A lower bound from overlapping impurity models for an eight-site piece of the triangular lattice in the attractive Hubbard model

The sites, with one orbital each, lie on a triangular grid:

 1           2
   3   4   5   6
 7           8

The nine nearest-neighbour bonds are 3–4–5–6, 1–3, 2–5, 2–6, 3–7, 5–8 and 6–8. The Hamiltonian is H = −t Σ hᵢⱼ + U Σ nᵢ↑nᵢ↓, where hᵢⱼ = Σσ (c†ᵢσ cⱼσ + h.c.) hops along a bond. Here t = 1 and U = −2, so energies are in units of t.

We bound E₀, the lowest energy of this finite lattice model with seven electrons, by writing H as small impurity models plus free electrons.

Bounds are rounded outwards (lower ones down, upper ones up, after a tiny safety margin that can shift even round values). Gaps and their percentages come from the printed numbers.

The one-electron levels are −2.715, −1.712, −0.246, 0 (twice), 1.154, 1.519 and 2, so seven free electrons leave an open shell, with one in the two orbitals at 0. The best determinant found gives −12.771 and a Lanczos vector of spin 1/2 over 3920 determinants gives E₀ ≤ −13.065. The difference, 0.294, serves as the correlation energy.

Let P be the spin-summed density matrix of free electrons at a temperature τ. For τ = 0.2, the best of seven tried for single sites, the chemical potential is −0.08 and the occupations, each rounded from its full value, are over 1.99 (×2), 1.39, 0.80 (×2) and under 0.01 (×3). In P, site i is tied to just one other orbital, its bath fᵢ ∝ Σ Pᵢⱼcⱼ over j ≠ i. Since −2n↑n↓ = −(n − 1)² − (n − 1), we take from H, for each site, the two-orbital piece −(nᵢ − 1)² − vΣσ(c†ᵢσfᵢσ + h.c.) + a(nᵢ − 1) + b(Σσ f†ᵢσfᵢσ − 1), with fᵢ normalized. What remains has no interaction, and the lowest energies of all the parts add up to a lower bound, although the fᵢ overlap. A piece's lowest energy is taken over all electron numbers. Below, fᵢ is row i of 100P, rounded and without its smallest entries, for the first of the equivalent sites; v, a and b are tuned; and the slack is the piece's mean in the symmetry-averaged trial state less its bound.

sites | fᵢ ∝ | v | a | b | energy ≥ | slack
1, 7 | 61c₃ − 11c₅ + 11c₇ + 6c₆ − 4c₄ | 0.17 | 0.04 | 0.03 | −1.1056 | 0.340
2, 8 | 53c₆ + 41c₅ − 6c₃ − 6c₄ | 0.23 | 0.1 | 0.08 | −1.1814 | 0.081
3 | 61c₁ + 61c₇ + 49c₄ − 8c₆ − 6c₂ + 6c₅ − 6c₈ | 0.83 | −0.1 | −0.06 | −2.2346 | 0.111
4 | 53c₅ + 49c₃ − 17c₆ − 6c₂ − 6c₈ − 4c₁ − 4c₇ | 0.34 | 0.15 | 0.21 | −1.3601 | 0.135
5 | 53c₄ + 49c₆ + 41c₂ + 41c₈ − 11c₁ − 11c₇ + 6c₃ | 0.56 | 0.34 | 0.24 | −1.7362 | 0.058
6 | 53c₂ + 53c₈ + 49c₅ − 17c₄ − 8c₃ + 6c₁ + 6c₇ | 0.48 | 0.35 | 0.25 | −1.6001 | 0.059

The 8 pieces add up to at least −11.505. H's one-body matrix less theirs has eigenvalues e = −2.145, −0.613, −0.100 (twice), −0.099, −0.095, 0.522 and 0.750, and the remainder is Σ e(n − 1) over those orbitals, plus (U/2)(7 − 8) = 1. With 7 electrons Σ e(n − 1) is at least −3.937, so E₀ ≥ 1 − 3.937 − 11.505 = −14.442. The 8 pieces' slacks add up to 1.205, which is 88% of the 1.377 between this and the upper bound.

With P unrounded, τ sets how far the baths reach. A piece can also be a bond with its baths (orthogonalized to it and each other), any one-body terms and tuned shares of U. Each bound is found and verified in about 0.1 s for sites and 0.6 s for bonds, and gaps are shares of the correlation energy.

τ | neighbours' share of Σ Pᵢⱼ², i ≠ j | E₀ ≥ from 8 sites | gap | E₀ ≥ from 9 bonds | gap
0.1 | 91% | −14.503 | 489% | −13.820 | 257%
0.2 | 96% | −14.422 | 462% | −13.822 | 257%
0.3 | 97% | −14.426 | 463% | −13.817 | 256%
0.5 | 98% | −14.456 | 473% | −13.801 | 250%
0.7 | 99% | −14.468 | 477% | −13.786 | 245%
1 | 99.6% | −14.476 | 480% | −13.777 | 242%
2 | 99.9% | −14.506 | 490% | −13.795 | 248%

At τ = 1, the 11 connected triples with their baths (up to six orbitals, 20 s) give E₀ ≥ −13.656, a gap of 201%. Without baths, the bounds and gaps are −16.346 (1116%) for sites, −15.452 (812%) for bonds, −14.688 (552%) for triples and −13.927 (293%) for connected sets of four. At best, −13.656 ≤ E₀ ≤ −13.065. At other U, the best of those temperatures give:

U | best determinant | E₀ ≤ | τ | E₀ ≥ from sites | gap | τ | E₀ ≥ from bonds | gap
−0.5 | −10.1631 | −10.1861 | 0.1 | −10.5058 | 1390% | 0.1 | −10.3480 | 704%
−1 | −10.998 | −11.088 | 0.1 | −11.731 | 714% | 0.5 | −11.440 | 391%
−4 | −16.841 | −17.694 | 0.5 | −19.957 | 265% | 1 | −19.030 | 157%
−8 | −27.575 | −28.306 | 2 | −31.951 | 499% | 2 | −31.075 | 379%